Pairing of 24 active spin-½ atoms in shells of a 2:1 oblate trap: quasi-spin bounds

The model keeps six levels at ε = 0, 1, 2, 3, 4, 5 (in model units), with room for Ω = 1, 2, 4, 6, 9, 12 time-reversed pairs. All 24 spin-½ atoms are paired (seniority 0). With p_j pairs in level j, and S₊ = Σ S_j₊ creating a pair in any state,
H = 2 p₂ + 4 p₃ + 6 p₄ + 8 p₅ + 10 p₆ − G S₊S₋, G = 0.15.
Bound the lowest energy E in this sector.

Bounds are rounded outwards (lower ones down, upper ones up), and the terms that go into them to the safe side. Gaps come from the printed numbers, unless stated otherwise.

The levels are quasi-spins 1/2, 1, 2, 3, 9/2, 6, with S_j₊S_j₋ = p_j(Ω_j − p_j + 1). The Fermi sea p = (1, 2, 4, 5, 0, 0) gives E ≤ 50 − 0.15·(1·1 + 2·1 + 4·1 + 5·2) = 47.45. The total quasi-spin is ≤ 17, so its Casimir gives S₊S₋ ≤ 12·23 = 276 and E ≥ 50 − 0.15·276 = 8.6. The state φ that attains 276 fills each level to 6/17, and has energy (6/17)·248 − 41.4 ≤ 46.13.

Pair vibrations (RPA). Close the lowest four levels, with 13 pairs and energy 56. Let b = S_j₋/√Ω_j above and S_j₊/√Ω_j below. Then b†b is at most the number of excitations and [b, b†] ≤ 1, so Bogoliubov's sum of squares for true bosons, if stable, still bounds H from below. Give the bosons the coupling 0.048, and bound the other 0.102 of G by the Casimir. The modes solve
1/z + 2/(z − 2) + 4/(z − 4) + 6/(z − 6) + 9/(8 − z) + 12/(10 − z) = 1/0.048.
At z = 6.771 the left side is at most 0.1477 + 0.4192 + 1.4436 + 7.7822 + 7.3231 + 3.7164 < 1/0.048, so this chemical potential is stable, and the roots below that are ≤ 0.047, 2.096, 4.216 and 6.771. Their shifts from the closed levels give the zero-point energy, and the missing pair counts at the chemical potential, so E ≥ 56 − 6.771 − (0.047 − 0) − (2.096 − 2) − (4.216 − 4) − (6.771 − 6) − 0.102·276 ≥ 19.94.

Cauchy–Schwarz. Here the hole ordering S₊S₋ = S₋S₊ − 10 does better. With weights w = 0.024, 0.069, 0.129, 0.197, 0.269, 0.312 of sum 1, S₋S₊ ≤ Σ S_j₋S_j₊/w_j, so H ≥ Σ f_j(p_j) + 1.5 with convex f_j:
f₁ = −(0.15/0.024)(p + 1)(1 − p), increments 6.25
f₂ = 2 p − (0.15/0.069)(p + 1)(2 − p), increments 2.00, 6.35
f₃ = 4 p − (0.15/0.129)(p + 1)(4 − p), increments 1.67, 4.00, 6.33, 8.65
f₄ = 6 p − (0.15/0.197)(p + 1)(6 − p), increments 2.95, 4.48, 6.00, 7.52, 9.05, 10.57
f₅ = 8 p − (0.15/0.269)(p + 1)(9 − p), increments 4.10, 5.21, 6.33, 7.44, …, 13.02
f₆ = 10 p − (0.15/0.312)(p + 1)(12 − p), increments 5.19, 6.15, 7.12, 8.08, …, 15.77
The 12 smallest increments end at 6.33 (next: 6.33) and give p = (1, 1, 3, 3, 2, 2), so E ≥ 0 − 2.348 + 7.348 + 8.862 + 4.289 + 5.576 + 1.5 ≥ 25.22.

Two-level pieces. Write H as a sum of five pieces, each with one step of the spectrum and a share of G, so that E is at least the sum of their minima. With q pairs above level k, a piece is tridiagonal in q, for two quasi-spins that Perron–Frobenius makes maximal.
k | piece | quasi-spins | q | lowest ≥
1 | 2 q − 0.0015 S₊S₋ | 1/2, 33/2 | 11 to 12 | 21.618
2 | 2 q − 0.0015 S₊S₋ | 3/2, 31/2 | 9 to 12 | 17.684
3 | 2 q − 0.048 S₊S₋ | 7/2, 27/2 | 5 to 12 | 2.330
4 | 2 q − 0.057 S₊S₋ | 13/2, 21/2 | 0 to 12 | −5.016
5 | 2 q − 0.042 S₊S₋ | 11, 6 | 0 to 12 | −7.185
Piece 1 has diagonal (21.619, 23.604) and off-diagonal −0.0015·(√264). Shifted by −21.618, its pivots are 0.00100, 1.4 > 0.
Piece 2 has diagonal (17.685, 19.664, 21.649, 23.64) and off-diagonal −0.0015·(√660, √924, √720). Shifted by −17.684, its pivots are 0.00100, 0.495, 3.96, 6.0 > 0.
Piece 3 has diagonal (4.144, 5.088, 6.224, 7.552, 9.072, 10.784, 12.688, 14.784) and off-diagonal −0.048·(√924, 42, √2400, √2736, √2700, √2244, √1344). Shifted by −2.330, its pivots are 1.81, 1.58, 1.33, 1.06, 0.799, 0.673, 2.67, 11 > 0.
Summing all five, E ≥ 29.43.

Barta. No off-diagonal element of H is positive, so E is at least the least local energy Hψ/ψ of any ψ > 0. With the amplitude Π x_j^p_j on each placement of the 12 pairs, Hψ/ψ = Σ 2ε_j p_j − G[12 + (Σ p_j/x_j)(Σ (Ω_j − p_j) x_j)]. For x = 1, 0.8731, 0.6811, 0.4905, 0.2921, 0.2284, the five lowest of the 1,345 fillings p and the highest are
(0, 0, 0, 0, 0, 12): 120 − 0.15·(12 + 52.54·11.0425) ≥ 31.17
(1, 2, 4, 5, 0, 0): 50 − 0.15·(12 + 19.358·5.8602) ≥ 31.18
(1, 2, 4, 0, 5, 0): 60 − 0.15·(12 + 26.281·6.8522) ≥ 31.18
(0, 0, 0, 0, 9, 3): 102 − 0.15·(12 + 43.947·10.4692) ≥ 31.18
(1, 0, 0, 0, 9, 2): 92 − 0.15·(12 + 40.568·9.6976) ≥ 31.18
(0, 0, 2, 6, 0, 4): 84 − 0.15·(12 + 32.682·8.5645) ≥ 40.21
So E ≥ 31.17.

The projected BCS state (S₁₊ + 0.74 S₂₊ + 0.5 S₃₊ + 0.32 S₄₊ + 0.2 S₅₊ + 0.14 S₆₊)¹²|0⟩/12! has a squared norm of about 0.000126, the t¹² coefficient of (1 + t) (1 + 0.5476 t)² (1 + 0.25 t)⁴ (1 + 0.1024 t)⁶ (1 + 0.04 t)⁹ (1 + 0.0196 t)¹². It has ⟨p⟩ ≈ 0.902, 1.67, 2.76, 2.80, 2.23, 1.64 and, from unrounded values, Σ 2ε_j⟨p_j⟩ ≤ 65.4354 and ⟨S₊S₋⟩ ≥ 207.0336, so E ≤ 65.4354 − 0.15·207.0336 ≤ 34.381. Barta's least and greatest local energies Hψ/ψ for a converged ψ > 0 (1,345 components, 50 ms) give 34.361 ≤ E ≤ 34.362, with ⟨p⟩ ≈ 0.903, 1.67, 2.78, 2.78, 2.25, 1.63. That upper bound is a gain of 13.088 on the sea, of which this projected state misses 0.15%.

The column G = 0.15 gives the gap from each lower bound above to 34.362, as a share of that gain. The other two use their own gains, and retuned, unrounded bounds.
method | G = 0.0375 | G = 0.15 | G = 0.6 | time
Casimir | 3728% | 197% | 29% | <1 ms
bosons | 63% | 110% | 19% | 0.2 s
Cauchy–Schwarz | 767% | 70% | 32% | 0.1 s
two-level pieces | 373% | 38% | 1.9% | 90 ms
Barta | 376% | 24% | 1.0% | 0.1 s